Enclosing the natural occupation numbers of XeO₃

XeO₃ has three equal bonds from Xe, spaced evenly about the z axis at the polar angle ∠OXez, one of them in the yz plane. It has Xe–O = 1.77 Å and ∠OXez = 68°. Ĥ is the Coulomb Hamiltonian of 8 electrons (42 more are frozen) in 7 orbitals: 8e⁴ 1a₂² 8a₁² of Hartree–Fock (RHF) in def2-TZVP (whose core potential replaces a further 28 electrons, not counted in the labels), and the span of their 3 most occupied MP2 natural virtuals. Its rounded integrals define a finite-basis problem, not the continuum one. Energies are in mEh, with totals counted from E(RHF) = −552.472 Eh. The Fock levels are 8e −526, 1a₂ −522, 8a₁ −485, 9a₁ 228 and 9e 255. Percentages are uncertified weights of vectors in excitations i → a of the RHF determinant (only the largest are listed).

ψ is the lowest of 254 ¹A′ states (in Cs), and n₁ ≥ … ≥ n₇ are the eigenvalues of its spin-summed one-electron density matrix. Given sharp floors L under its energy and β under the next level, bound them from the energies E and occupations of trial states φ: configuration interaction truncated by excitation rank. Bounds are rounded outwards. Widths are taken from the printed bounds; other table entries, intermediate steps and diagnostics use unrounded values.

As an exception, sums of occupations come from their rounded bounds. The margin (±) from Weyl's inequality is rounded up.

The second ¹A′ level (94% 8a₁ → 9a₁), rounded down, is β = 333. A verified Cholesky factorization of Ĥ − β plus a rank-one term proves that only ψ lies below it (this step needs the whole matrix, and is not timed below). A converged Temple bound gives L ≈ −56.5681. By Eckart, the angle between φ and ψ has sin²θ ≤ (E − L)/(β − L). Half of any orbital's occupation is a probability, sin²α, and no measurement separates two states by more than their angle, so α moves by at most θ. By min–max this holds for each n_k.

CISD lies 1.8746 above L, so θ ≤ arcsin √(1.8746/389.568) ≈ 0.06943. Its n₅ = 0.0351 has α = 0.1329, so ψ's lies between 2 sin²(0.1329 − θ) and 2 sin²(0.1329 + θ), in [0.008, 0.081]. Its n₄ = 1.9736 has α = 1.4557, so ψ's lies between 2 sin²(1.4557 − θ) and 2 sin²(1.4557 + θ), in [1.932, 1.996]. Weyl's inequality with the trace distance gives only n₅ = 0.0351 ± 0.139, which does not even prove it positive. The last column divides by the uncertified true n₅ = 0.0385.
φ | dimension | ms to find φ | E − L | θ ≤ | true θ (uncertified) | n₄ of φ | of ψ | n₅ of φ | of ψ | width/n₅
RHF | 1 | <0.1 | 56.6 | 0.391 | 0.23 | 2 | [1.709, 2] | 0 | [0, 0.291] | 7.6
CISD | 49 | 0.3 | 1.87 | 0.0695 | 0.031 | 1.9736 | [1.932, 1.996] | 0.0351 | [0.008, 0.081] | 1.9
CISDT | 131 | 0.7 | 1.50 | 0.0622 | 0.028 | 1.9730 | [1.936, 1.995] | 0.0358 | [0.010, 0.077] | 1.7
CISDTQ | 218 | 2 | 0.0153 | 0.00627 | 0.0023 | 1.9710 | [1.9679, 1.9740] | 0.0384 | [0.0350, 0.0420] | 0.18
CISDTQ5 | 248 | 2 | 0.00555 | 0.00378 | 0.0014 | 1.9710 | [1.9691, 1.9728] | 0.0384 | [0.0363, 0.0406] | 0.11

With CISDTQ5's θ ≤ 0.00378:
occupation | φ's natural orbital | in φ | α | in ψ
n₁ | 100% 8a₁ | 1.9877 | 1.4923 | [1.9864, 1.9889]
n₂ | 100% 1a₂ | 1.9737 | 1.4559 | [1.9719, 1.9754]
n₃, n₄ | 100% 8e | 1.9710 | 1.4501 | [1.9691, 1.9728]
n₅ | 100% 9a₁ | 0.0384 | 0.1391 | [0.0363, 0.0406]
n₆, n₇ | 100% 9e | 0.0291 | 0.1209 | [0.0273, 0.0310]

The weak occupations, from n₅ on, add up to [0.090, 0.103], while 8 less the others gives [0.090, 0.104]. Between 0.02 and 1.98, a common rule for choosing active orbitals, lie n₂ to n₇, and provably no others. Lowering L by 0.1 would widen n₅ to [0.029, 0.048], by 1 to [0.015, 0.072] and by 10 to [0, 0.173].

Varying ∠OXez, with new orbitals, CISDTQ5 gives:
∠OXez | E − L | β − L | θ ≤ | n₄ of φ | of ψ | n₅ of φ | of ψ
55° | 0.00241 | 387 | 0.00250 | 1.9785 (1a₂) | [1.9774, 1.9796] | 0.0234 (9e) | [0.0223, 0.0246]
68° | 0.00555 | 390 | 0.00378 | 1.9710 (8e) | [1.9691, 1.9728] | 0.0384 (9a₁) | [0.0363, 0.0406]
75° | 0.00777 | 292 | 0.00516 | 1.9635 (8e) | [1.9607, 1.9663] | 0.0512 (9a₁) | [0.0480, 0.0546]
85° | 0.0117 | 164 | 0.00846 | 1.9519 (8e) | [1.946, 1.957] | 0.0701 (9a₁) | [0.063, 0.077]

So n₅ rises at each step from 55° to 85°.